The one-dimensional soft-Coulomb model of [H–Be–H]²⁺

Four electrons on a continuous line repel by w(r) = 1/√(r² + 1), in atomic units. Fixed nuclei of charges 1, 4 and 1 at x = −2.25, 0.25 and 2.25 attract each with v(x) = −1/√((x + 2.25)² + 1) − 4/√((x − 0.25)² + 1) − 1/√((x − 2.25)² + 1). E is the lowest singlet, and E′ the lowest triplet. Nuclear repulsion is not included.

Bounds, including those on v and orbital energies, are rounded outwards (lower ones down, upper ones up). Gaps come from the printed numbers.

Cutting the line at ±10 with Neumann conditions can only lower E, and v ≥ −0.618 outside. With one, two, three or four electrons out there, their repulsion dropped and the rest bounded as below, the energy is at least −9.226 − 0.618 = −9.844, −7.356 − 2 × 0.618 = −8.592, −4.073 − 3 × 0.618 = −5.927 or −4 × 0.618 = −2.472. So a lower bound for |x| < 10 holds on the whole line, up to −9.844.

At the nuclei, v(−2.25) = −1 − 4/√7.25 − 1/√21.25 = −2.702, v(0.25) = −1/√7.25 − 4 − 1/√5 = −4.819 and v(2.25) = −1/√21.25 − 4/√5 − 1 = −3.006. Inside the cuts, orbitals 1 to 5 have energies of at least −4.073, −2.988, −2.393, −1.881, −1.430. Dropping w gives E ≥ −2 × 4.073 − 2 × 2.988 = −14.122.

A preliminary trial state gives E ≤ −10.57. Bazley's inequality w ≥ P[P(w + c)⁻¹P]⁻¹P − c holds for any projection P and shift c > 0. If P keeps the orbital products with energy under the cutoff −10.57 + 6c, all others stay at or above −10.57, and a finite matrix gives the bound. Projected singly, the pairs in the orbitals (1,1,2,2), even or odd under exchange, would trade means for harmonic means:
pair | number | ⟨w⟩ | 1/⟨1/(w + 0.1)⟩ − 0.1
(1,1) even | 1 | 0.805 | 0.763
(1,2) odd | 3 | 0.641 − 0.090 ≈ 0.551 | 0.509
(1,2) even | 1 | 0.641 + 0.090 ≈ 0.731 | 0.670
(2,2) even | 1 | 0.606 | 0.509
First order is about −14.122 + 0.805 + 3 × 0.551 + 0.731 + 0.606 ≈ −10.327. The cutoff −9.97 keeps 79 singlets and gives −10.590. The best trial state's main configurations in the first eight orbitals have these uncertified weights.
orbitals | energy | in that matrix's lowest state | in the best trial state
(1,1,2,2) | −2 × 4.073 − 2 × 2.988 = −14.122 | 0.7577 | 0.7520
(1,1,2,4) | −2 × 4.073 − 2.988 − 1.881 = −13.015 | 0.1659 | 0.1688
(1,1,3,3) | −2 × 4.073 − 2 × 2.393 = −12.932 | 0.0356 | 0.0357
(1,2,2,3) | −4.073 − 2 × 2.988 − 2.393 = −12.442 | 0.0225 | 0.0238
(1,1,2,3) | −2 × 4.073 − 2.988 − 2.393 = −13.527 | 0.0114 | 0.0115
(1,1,4,4) | −2 × 4.073 − 2 × 1.881 = −11.908 | 0.0033 | 0.0036
(1,1,3,5) | −2 × 4.073 − 2.393 − 1.430 = −11.969 | 0.0013 | 0.0014
all others | – | 0.0023 | 0.0032

Rayleigh–Ritz with walls at ±10 gives upper bounds, and gaps are relative to w's effect, 3.55.
c | cutoff | Neumann states | lower | upper | gap | time
0.1 | −9.97 | 79 | −10.590 | −10.573 | 0.48% | 60 ms
0.3 | −8.77 | 208 | −10.5806 | −10.5748 | 0.16% | 0.11 s
0.7 | −6.37 | 945 | −10.5767 | −10.5754 | 0.037% | 0.53 s
So −10.5767 ≤ E ≤ −10.5754. Removing electrons in turn (the least spin is lowest, by Lieb–Mattis) leaves [H–Be–H]³⁺ in [−9.22476, −9.22441], costing 1.35064 to 1.35229, then [H–Be–H]⁴⁺ in [−7.35583, −7.35582], costing 1.86858 to 1.86894, then [H–Be–H]⁵⁺ in [−4.07289, −4.07288], costing 3.28293 to 3.28295.

The same method encloses the other state.
state | bound without w (inside the cuts) | main orbitals and weight | lower | upper | minus E
lowest triplet | −13.527 | (1,1,2,3), 79% | −10.3650 | −10.3636 | [0.2104, 0.2131]

Moving the three nuclei gives:
spacings | nuclear repulsion | that plus E | E′ − E
1.5, 1 | 4w(1) + 4w(1.5) + w(2.5) = 5.4186 | [−6.3502, −6.3484] | [0.4528, 0.4581]
2, 1.5 | 4w(1.5) + 4w(2) + w(3.5) = 4.2824 | [−6.8756, −6.8727] | [0.3318, 0.3378]
2.5, 2 | 4w(2) + 4w(2.5) + w(4.5) = 3.49135 | [−7.0854, −7.0840] | [0.2104, 0.2131]
3, 2.5 | 4w(2.5) + 4w(3) + w(5.5) = 2.9294 | [−7.1530, −7.1505] | [0.1149, 0.1231]
4, 3.5 | 4w(3.5) + 4w(4) + w(7.5) = 2.2012 | [−7.1513, −7.1457] | [0.0287, 0.0398]